Choosing moments to bound the energy of an acyclic C₁₃H₁₅ anion in the Hubbard model

The neutral parent is C₁₃H₁₅, with the SMILES [CH2]C(=C)C(=C)C=CC(=C)C(=C)C=C. Its 13 carbons, numbered in that order, have one π orbital each, and the 12 bonds are 1–2–3, 4–5, 6–7–8–9, 10–11, 12–13, 2–4, 4–6, 8–10 and 10–12. The Hamiltonian is H = −t Σ hᵢⱼ + U Σ nᵢ↑nᵢ↓, where hᵢⱼ = Σσ (c†ᵢσ cⱼσ + h.c.) hops along a bond. Here t = 1 and U = 6, so energies are in units of t.

E₀ is the lowest energy of this finite lattice model with 14 π electrons. Which of 11 families of constraints raise a lower bound on it most cheaply?

Bounds are rounded outwards (lower ones down, upper ones up), and in the table of candidates, shares between 1.5% and 2% are rounded down. Unless stated otherwise, gaps and percentages come from the printed numbers.

The Hückel levels are ±2.168, ±1.976, ±1.368, ±1, ±0.603, ±0.400 and 0, so 14 free electrons close a shell below a gap of 0.400, at a total of −15.03. With the interaction, the best determinant found, with Sᶻ = 1, gives E₀ ≤ 1.1915, and a matrix-product state of bond dimension 200 gives E₀ ≤ −0.3816. Their difference, 1.5731, serves as the correlation energy.

A ground state makes the matrix ⟨A†B⟩ positive semidefinite for A, B in any list of operators, and has ⟨A†(Σnᵢ − 14)⟩ = 0, so the least ⟨H⟩ under these conditions is a lower bound. The first list has 1, cᵢσ, nᵢ, nᵢ↑nᵢ↓, cᵢ↑cᵢ↓, the spins Sᵢ and their adjoints. Averaging over spin rotations and the symmetry (1↔3) leaves 492 unknown moments, and the bound is −9.0305. No state has the optimal moments found. They make atom 4 empty, single and double with probabilities p₀ = 0.000, p₁ = 1.000 and p₂ = 0.000, for which Cauchy–Schwarz limits √(⟨h₂₄⟩² + ⟨h₄₅⟩² + ⟨h₄₆⟩²) to √(8p₁)(√p₀ + √p₂) = 0.00, yet they have √(0.696² + 1.641² + 0.894²) = 1.99.

At atom 2 the equations of motion are
  [c₂↑, H] = −c₁↑ − c₃↑ − c₄↑ + 6n₂↓c₂↑,
  [n₂↓c₂↑, H] = 6n₂↓c₂↑ − (n₂↓c₁↑ − S⁻₂c₁↓ + c†₁↓c₂↑c₂↓) − (n₂↓c₃↑ − S⁻₂c₃↓ + c†₃↓c₂↑c₂↓) − (n₂↓c₄↑ − S⁻₂c₄↓ + c†₄↓c₂↑c₂↓).
They suggest some of these 11 candidates, each taken together with adjoints, spin-rotated images and i ↔ j:
- Hubbard operators: nᵢ↓cᵢ↑ on the 13 atoms
- bond hops: c†ᵢσ cⱼσ′ on the 12 bonds
- bond pairs: cᵢσ cⱼσ′ on the 12 bonds
- spin-dressed electrons: Sᶻᵢcⱼ↑ + S⁻ᵢcⱼ↓ on the 12 bonds
- charge-dressed electrons: nᵢcⱼ↑ on the 12 bonds
- spin-3/2 operators: S⁺ᵢcⱼ↓ on the 12 bonds
- spin-dressed Hubbard operators: Sᶻᵢ(nⱼ↓ − ½)cⱼ↑ + S⁻ᵢ(nⱼ↑ − ½)cⱼ↓ on the 12 bonds
- distant spin dressings: Sᶻᵢcₖ↑ + S⁻ᵢcₖ↓ on the 15 pairs i, k two bonds apart
- distant pairs: cᵢσ cₖσ′ on the 15 pairs i, k two bonds apart
- two-site density matrices: ρ ⪰ 0 on the 12 bonds
- three-site density matrices: ρ ⪰ 0 on the 15 connected triples

Each round tries every candidate left. The table gives the share of the remaining gap that it closes, and in brackets the moments that it adds. Of those that close at least 2% and a third of the round's largest share, the best per added moment is kept. A row ends when its family is kept. We stop after five rounds. Figures for sets whose bounds aren't printed use unrounded values.

candidate | round 1 | round 2 | round 3 | round 4 | round 5
Hubbard operators | 80% (200) | 67% (167)
bond hops | 75% (565) | 62% (543) | 13% (543) | 5% (502) | <0.1% (420)
bond pairs | 49% (245) | 34% (223) | 0% (223) | 0% (209) | 4% (168)
spin-dressed electrons | 0% (465) | 43% (432) | 42% (654)
charge-dressed electrons | 56% (465) | 23% (432) | 10% (654) | 10% (1003) | 8% (840)
spin-3/2 operators | 0% (286) | 10% (264) | 1.8% (264) | 15% (168) | 0% (168)
spin-dressed Hubbard operators | 0% (519) | 15% (486) | 12% (654) | 46% (936) | 35% (840)
distant spin dressings | 0% (638) | 17% (638) | 26% (849) | 30% (1315) | 14% (1261)
distant pairs | 0% (341) | 6% (341) | 3% (314) | 8% (314) | 0% (300)
two-site density matrices | 49% (33)
three-site density matrices | 82% (1000) | 65% (967) | 38% (926) | 47% (776)

round | added | moments | largest block | seconds for the kept set | E₀ ≥ | gap/correlation energy
1 | two-site density matrices | 525 | 24 | 0.5 | −4.8352 | 283%
2 | Hubbard operators | 692 | 24 | 0.7 | −1.8349 | 92%
3 | spin-dressed electrons | 1346 | 46 | 3.1 | −1.2300 | 54%
4 | three-site density matrices | 2122 | 46 | 11 | −0.8342 | 29%
5 | spin-dressed Hubbard operators | 2962 | 68 | 29 | −0.6760 | 19%

The spin-dressed electrons work together with the two-site density matrices: they raise the bound by under 0.001 in round 1, but by 1.912 in round 2. Once the Hubbard operators are in, the gain from three-site density matrices falls from 2.887 to 0.552. Leaving one family out of the final set multiplies its gap by 1.00 (two-site density matrices), 2.2 (Hubbard operators), 2.2 (spin-dressed electrons), 1.57 (three-site density matrices) and 1.54 (spin-dressed Hubbard operators).

Here are some uncertified moments of the optima found, beside the symmetry-averaged trial state's. Some spin correlations are left out.

moment | round 1 | round 2 | round 5 | trial state
⟨n₁⟩ | 1.142 | 1.028 | 1.042 | 1.015
⟨n₂⟩ | 1.070 | 1.097 | 1.080 | 1.036
⟨n₄⟩ | 1.038 | 1.132 | 1.121 | 1.120
⟨n₅⟩ | 1.086 | 1.042 | 1.060 | 1.057
⟨n₆⟩ | 1.043 | 1.121 | 1.117 | 1.160
⟨n₁↑n₁↓⟩ | 0.158 | 0.058 | 0.068 | 0.045
⟨n₂↑n₂↓⟩ | 0.128 | 0.166 | 0.148 | 0.106
⟨n₄↑n₄↓⟩ | 0.085 | 0.195 | 0.184 | 0.181
⟨n₅↑n₅↓⟩ | 0.103 | 0.068 | 0.086 | 0.083
⟨n₆↑n₆↓⟩ | 0.086 | 0.165 | 0.168 | 0.204
⟨h₁₂⟩ | 1.085 | 0.954 | 0.818 | 0.800
⟨h₂₄⟩ | 1.239 | 0.832 | 0.706 | 0.592
⟨h₄₅⟩ | 1.014 | 0.955 | 0.885 | 0.873
⟨h₄₆⟩ | 1.170 | 0.936 | 0.839 | 0.805
⟨h₆₇⟩ | 1.163 | 1.006 | 1.022 | 0.992
⟨S₁·S₂⟩ | – | – | −0.343 | −0.378
⟨S₂·S₄⟩ | – | – | −0.153 | −0.136
⟨S₄·S₅⟩ | – | – | −0.357 | −0.366
⟨S₄·S₆⟩ | – | – | −0.222 | −0.197

The mean occupations per one-electron orbital, each rounded on its own, are:

level | round 1 | round 2 | round 5 | trial state
−2.168 | 1.909 | 1.843 | 1.782 | 1.776
−1.976 | 1.913 | 1.970 | 1.791 | 1.760
−1.368 | 1.935 | 1.789 | 1.714 | 1.683
−1.000 | 1.921 | 1.654 | 1.653 | 1.618
−0.603 | 1.923 | 1.527 | 1.567 | 1.522
−0.400 | 1.909 | 1.450 | 1.556 | 1.556
0.000 | 1.410 | 1.109 | 1.056 | 1.000
0.400 | 0.512 | 0.904 | 0.930 | 1.075
0.603 | 0.265 | 0.729 | 0.613 | 0.567
1.000 | 0.112 | 0.459 | 0.479 | 0.489
1.368 | 0.051 | 0.295 | 0.344 | 0.373
1.976 | 0.074 | 0.153 | 0.277 | 0.309
2.168 | 0.065 | 0.119 | 0.239 | 0.274

With the multipliers checked in interval arithmetic, the families kept give −0.6760 ≤ E₀ ≤ −0.3816. For other values of U, here is the bracket with the first list and Hubbard operators, and the share of it that one more family closes.

U | 1 | 2 | 4 | 8 | 16
E₀ ≤ | −11.447 | −8.419 | −3.866 | 2.536 | 12.117
E₀ ≥ | −11.757 | −9.260 | −5.312 | 0.621 | 10.050
bond hops | 11% | 6% | 7% | 5% | 2%
bond pairs | 0% | 0% | 0% | 0% | 0%
spin-dressed electrons | 65% | 50% | 48% | 49% | 52%
charge-dressed electrons | 27% | 15% | 14% | 19% | 36%
spin-3/2 operators | 0% | 0% | 0% | 0% | 0%
spin-dressed Hubbard operators | 13% | 12% | 11% | 15% | 26%
distant spin dressings | 52% | 37% | 34% | 31% | 29%
distant pairs | 0% | 0% | 0% | 0% | 0%
two-site density matrices | 8% | 3% | 7% | 27% | 55%
three-site density matrices | 42% | 36% | 41% | 56% | 72%